Bounds on the magnetization curve of the spin-1 Heisenberg antiferromagnet on the tetragonal lattice, J = (1, 1/4)

Spins 1 sit on the infinite tetragonal lattice (square layers in a simple stack). Its 3D cell has one site (A), and A(1,0,0) is A shifted by (1,0,0) cells. Each cell's three bonds form two symmetry classes:
class 1, J₁ = 1: A–A(1,0,0), A–A(0,1,0) (in a layer, making sheets)
class 2, J₂ = 1/4: A–A(0,0,1) (between layers, making chains)
H = Σ J Sᵢ·Sⱼ − h Σ Sᶻᵢ counts each bond once, with ħ = 1. Bound the ground-state energy per site e at every h ≥ 0, and the field h* at which all spins become polarized.

Decimal bounds and ranges are rounded outwards (lower ends down, upper ends up). Gaps come from the rounded bounds.

Let c₁, c₂ be the mean of ⟨S·S⟩ over each class, and m that of ⟨Sᶻ⟩. Then e = 2c₁ + (1/4)c₂ − hm. A piece with total spin T has Tᶻ ≤ T, so any rising line under its levels, plotted against T, is an operator inequality in Tᶻ. Averaged over the piece's symmetry copies, it holds for these means in any state. S₁, S₂, … are a piece's spins as listed, and a sum of spins shares its letter with its quantum number.

The bond A–A(1,0,0) has levels −2, −1, 1 at T = 0, 1, 2, so c₁ ≥ max[−2, 2m − 2, 4m − 3].
The bond A–A(0,0,1) likewise gives c₂ ≥ max[−2, 2m − 2, 4m − 3].
(a) On the square {A, A(1,1,0), A(1,0,0), A(0,1,0)} (opposite corners first), K = S₁+S₂, L = S₃+S₄ and T = K+L give K·L = (1/2)T(T+1) − (1/2)L(L+1) − (1/2)K(K+1). Its lowest level for each T is −6, −5, −3, 0, 4 at T = 0, 1, 2, 3, 4, and Tᶻ averages to 4m. So
  4c₁ ≥ max[−6, 4m − 6, 8m − 7, 12m − 9, 16m − 12].
(b) On the six-arm star {A, A(1,0,0), A(−1,0,0), A(0,1,0), A(0,−1,0), A(0,0,1), A(0,0,−1)}, K = S₂+…+S₇ and T = S₁+K give S₁·K = (1/2)T(T+1) − (1/2)K(K+1) − 1. Its lowest level for each T is −2, −3, −4, −5, −6, −7, −1, 6 at T = 0, 1, 2, 3, 4, 5, 6, 7, and Tᶻ averages to 7m. So
  4c₁ + 2c₂ ≥ max[−7, 42m − 37, 49m − 43].
(c) On the four-arm star {A, A(1,0,0), A(−1,0,0), A(0,1,0), A(0,−1,0)}, K = S₂+S₃+S₄+S₅ and T = S₁+K give S₁·K = (1/2)T(T+1) − (1/2)K(K+1) − 1. Its lowest level for each T is −2, −3, −4, −5, −1, 4 at T = 0, 1, 2, 3, 4, 5, and Tᶻ averages to 5m. So
  4c₁ ≥ max[−5, 20m − 17, 25m − 21].

Minimizing e under these, with c₁ ≤ 1, c₂ ≤ 1 and |m| ≤ 1, gives a broken line:
h | optimal c₁, c₂ | optimal m | e ≥
0 to 3 | −5/4, −1 | 1/4 | −11/4 − (1/4)h
3 to 9/2 | −13/12, −4/3 | 1/3 | −5/2 − (1/3)h
9/2 to 7 | −3/4, −1 | 1/2 | −7/4 − (1/2)h
7 to 9 | 0, 0 | 3/4 | −(3/4)h
above 9 | 1, 1 | 1 | 9/4 − h
As e is concave in h, and its slope is at least −1, only the corners need proof, each by a positive combination of the inequalities:
  h = 0: e = (1/4)(2c₁ + c₂) + (3/2)c₁ ≥ −7/8 − 15/8 = −11/4
  h = 3: e = (3/2)(c₁ − 2m) + (1/4)(2c₁ + c₂) ≥ −21/8 − 7/8 = −7/2
  h = 9/2: e = (1/4)(c₂ − 2m) + 2(c₁ − 2m) ≥ −1/2 − 7/2 = −4
  h = 7: e = (1/4)(c₂ − 4m) + 2(c₁ − 3m) ≥ −3/4 − 9/2 = −21/4
  h = 9: e = 2(c₁ − 4m) + (1/4)(c₂ − 4m) ≥ −6 − 3/4 = −27/4

Trial states give upper bounds. In the cone state the spins have an azimuth advancing by 180°, 180° and 180° per cell along the axes, and one polar angle θ. So e ≤ −(9/4) sin²θ + (9/4) cos²θ − h cos θ, which is least at cos θ = (1/9)h, up to 1.
State 1 has all spins up: c₁ = 1, c₂ = 1 and m = 1, so e ≤ 9/4 − h.

The pieces are added one at a time below. Gaps are relative to 2.250, the size of the trial energy at h = 0. The last column is what the inequalities allow once e is at most the trial energy, before that is rounded.
h | e ≥ from bonds | with (a) | with (b) | with (c) | e ≤ | gap | m over its saturated value
0 | −4.500 | −3.500 | −3.125 | −2.750 | −2.250 (cone) | 22% | ≤ 0.39
2 | −4.500 | −3.500 | −3.250 | −3.250 | −2.472 (cone) | 35% | ≤ 0.56
4 | −4.500 | −3.875 | −3.834 | −3.834 | −3.138 (cone) | 31% | 0.09 to 0.71
6 | −5.250 | −4.750 | −4.750 | −4.750 | −4.250 (cone) | 22% | 0.25 to 0.84
8 | −6.250 | −6.000 | −6.000 | −6.000 | −5.805 (cone) | 8.7% | 0.55 to 0.95

Above h = 9 the lower bound equals the polarized state's energy, so h* ≤ 9. The cone is lower than that state up to h = 9. So h* = 9 exactly.